Three strictly correlated electrons in a nanocrystal of 11 cubes

In continuous space, the density ρ is constant on unit cubes, listed with their lowest corners: A (2,2,0) 0.1, B (1,0,1) 0.95, C (2,0,1) 0.3, D (0,1,1) 0.2, E (1,1,1) 0.3, F (2,1,1) 0.25, G (1,2,1) 0.15, H (2,2,1) 0.15, J (0,1,2) 0.2, K (1,1,2) 0.25, L (1,2,2) 0.15. Pairs at distance d repel with w = 1/d. V is the least mean repulsion of any plan, a joint distribution of the 3 positions with density ρ.

Bounds on V are rounded outwards (lower ones down, upper ones up). Gaps come from the printed numbers.

With ∫rρ = (4.9, 3.8, 5) and ∫r²ρ = 25.30, the mean d² of a pair is at most (25.30 − 63.45/3) = 4.15, which would need a fixed centre of mass. As w is falling and convex in d², V ≥ 1.472.

A plan on cell centres becomes a continuous one, with the same distances, when all particles slide together across their cells. This one gives V ≤ 1.937:
probability | cells | d² | repulsion, rounded
0.1 | ABK | 6, 6, 2 | 0.4082 + 0.4082 + 0.7071 = 1.5235
0.05 | BCE | 1, 1, 2 | 1.0000 + 1.0000 + 0.7071 = 2.7071
0.15 | BCG | 1, 4, 5 | 1.0000 + 0.5000 + 0.4472 = 1.9472
0.05 | BCK | 1, 2, 3 | 1.0000 + 0.7071 + 0.5774 = 2.2845
0.15 | BDF | 2, 2, 4 | 0.7071 + 0.7071 + 0.5000 = 1.9142
0.05 | BDH | 2, 5, 5 | 0.7071 + 0.4472 + 0.4472 = 1.6015
0.05 | BEJ | 1, 3, 2 | 1.0000 + 0.5774 + 0.7071 = 2.2845
0.15 | BEL | 1, 5, 2 | 1.0000 + 0.4472 + 0.7071 = 2.1543
0.1 | BFJ | 2, 3, 5 | 0.7071 + 0.5774 + 0.4472 = 1.7317
0.1 | BHK | 5, 2, 3 | 0.4472 + 0.7071 + 0.5774 = 1.7317
0.05 | CEJ | 2, 6, 2 | 0.7071 + 0.4082 + 0.7071 = 1.8224

For a lower bound, take any plan and round each coordinate up or down at random, independently and without bias, to a mesh of spacing h. That adds a variance of h²/6 on average, so if w″ ≤ κ the repulsion rises by at most κh²/6 for each pair and axis, or 3κh²/2 in all. Lowering 1/d to (3c² − d²)/(2c³) for d < c makes κ = 2/c³. Whatever the plan, each cell's weight goes equally to its corners, giving node occupations m. So for any potential u on the nodes, the rounded plan costs at least the mesh bound, Σmu + min(repulsion − Σu), minimized over all their configurations. For h = 1 and c = 2.2, with an optimal u rounded:
y = 2, z = 0, x = 2, 3: m = 0.0125, 0.0125; u = 0.233, 0.12
y = 3, z = 0, x = 2, 3: m = 0.0125, 0.0125; u = 0.065, 0
y = 0, z = 1, x = 1, 2, 3: m = 0.11875, 0.15625, 0.0375; u = 0.341, 0.372, 0.222
y = 1, z = 1, x = 0, 1, 2, 3: m = 0.025, 0.18125, 0.225, 0.06875; u = 0.259, 0.507, 0.533, 0.327
y = 2, z = 1, x = 0, 1, 2, 3: m = 0.025, 0.08125, 0.11875, 0.0625; u = 0.195, 0.425, 0.469, 0.288
y = 3, z = 1, x = 1, 2, 3: m = 0.01875, 0.05, 0.03125; u = 0.195, 0.233, 0.12
y = 0, z = 2, x = 1, 2, 3: m = 0.11875, 0.15625, 0.0375; u = 0.372, 0.402, 0.232
y = 1, z = 2, x = 0, 1, 2, 3: m = 0.05, 0.2375, 0.25625, 0.06875; u = 0.281, 0.533, 0.58, 0.351
y = 2, z = 2, x = 0, 1, 2, 3: m = 0.05, 0.15625, 0.15625, 0.05; u = 0.233, 0.468, 0.506, 0.307
y = 3, z = 2, x = 1, 2, 3: m = 0.0375, 0.05625, 0.01875; u = 0.232, 0.23, 0.138
y = 1, z = 3, x = 0, 1, 2: m = 0.025, 0.05625, 0.03125; u = 0.167, 0.326, 0.349
y = 2, z = 3, x = 0, 1, 2: m = 0.025, 0.075, 0.05; u = 0.12, 0.288, 0.307
y = 3, z = 3, x = 1, 2: m = 0.01875, 0.01875; u = 0.12, 0.138
Rounded down, Σmu is 1.1958 and the minimum is 0.1426, with particles at (1, 0, 1), (3, 1, 2) and (1, 2, 2).

Finer meshes, with upper bounds from sliding plans across cells of side h (the best of which stands for V in gap/V), give
h | nodes | c | mesh bound | 3κh²/2, rounded up | V ≥ | V ≤ | gap/V | time
1 | 40 | 2.2 | 1.338 | 0.282 | 1.056 | 1.937 | 54% | 0.03 s
1/2 | 183 | 1.8 | 1.513 | 0.129 | 1.384 | 1.680 | 18% | 0.7 s
1/3 | 496 | 1.7 | 1.555 | 0.068 | 1.487 | 1.646 | 9.7% | 11 s

Averages over the finest plan (uncertified):
one electron in | the others' centre | nearest neighbour
A, around (2.5, 2.5, 0.5) | (1.4, 1.0, 1.8) | 2.2
B, around (1.5, 0.5, 1.5) | (1.7, 1.6, 1.7) | 1.5
C, around (2.5, 0.5, 1.5) | (1.4, 1.5, 1.7) | 1.5
D, around (0.5, 1.5, 1.5) | (2.1, 1.2, 1.7) | 1.7
E, around (1.5, 1.5, 1.5) | (1.7, 1.0, 1.8) | 1.5
F, around (2.5, 1.5, 1.5) | (1.1, 1.1, 1.8) | 1.6
G, around (1.5, 2.5, 1.5) | (1.8, 0.6, 1.6) | 1.8
H, around (2.5, 2.5, 1.5) | (1.3, 0.9, 1.7) | 2.0
J, around (0.5, 1.5, 2.5) | (2.0, 1.2, 1.4) | 1.8
K, around (1.5, 1.5, 2.5) | (1.7, 1.1, 1.2) | 1.6
L, around (1.5, 2.5, 2.5) | (1.7, 0.7, 1.5) | 2.0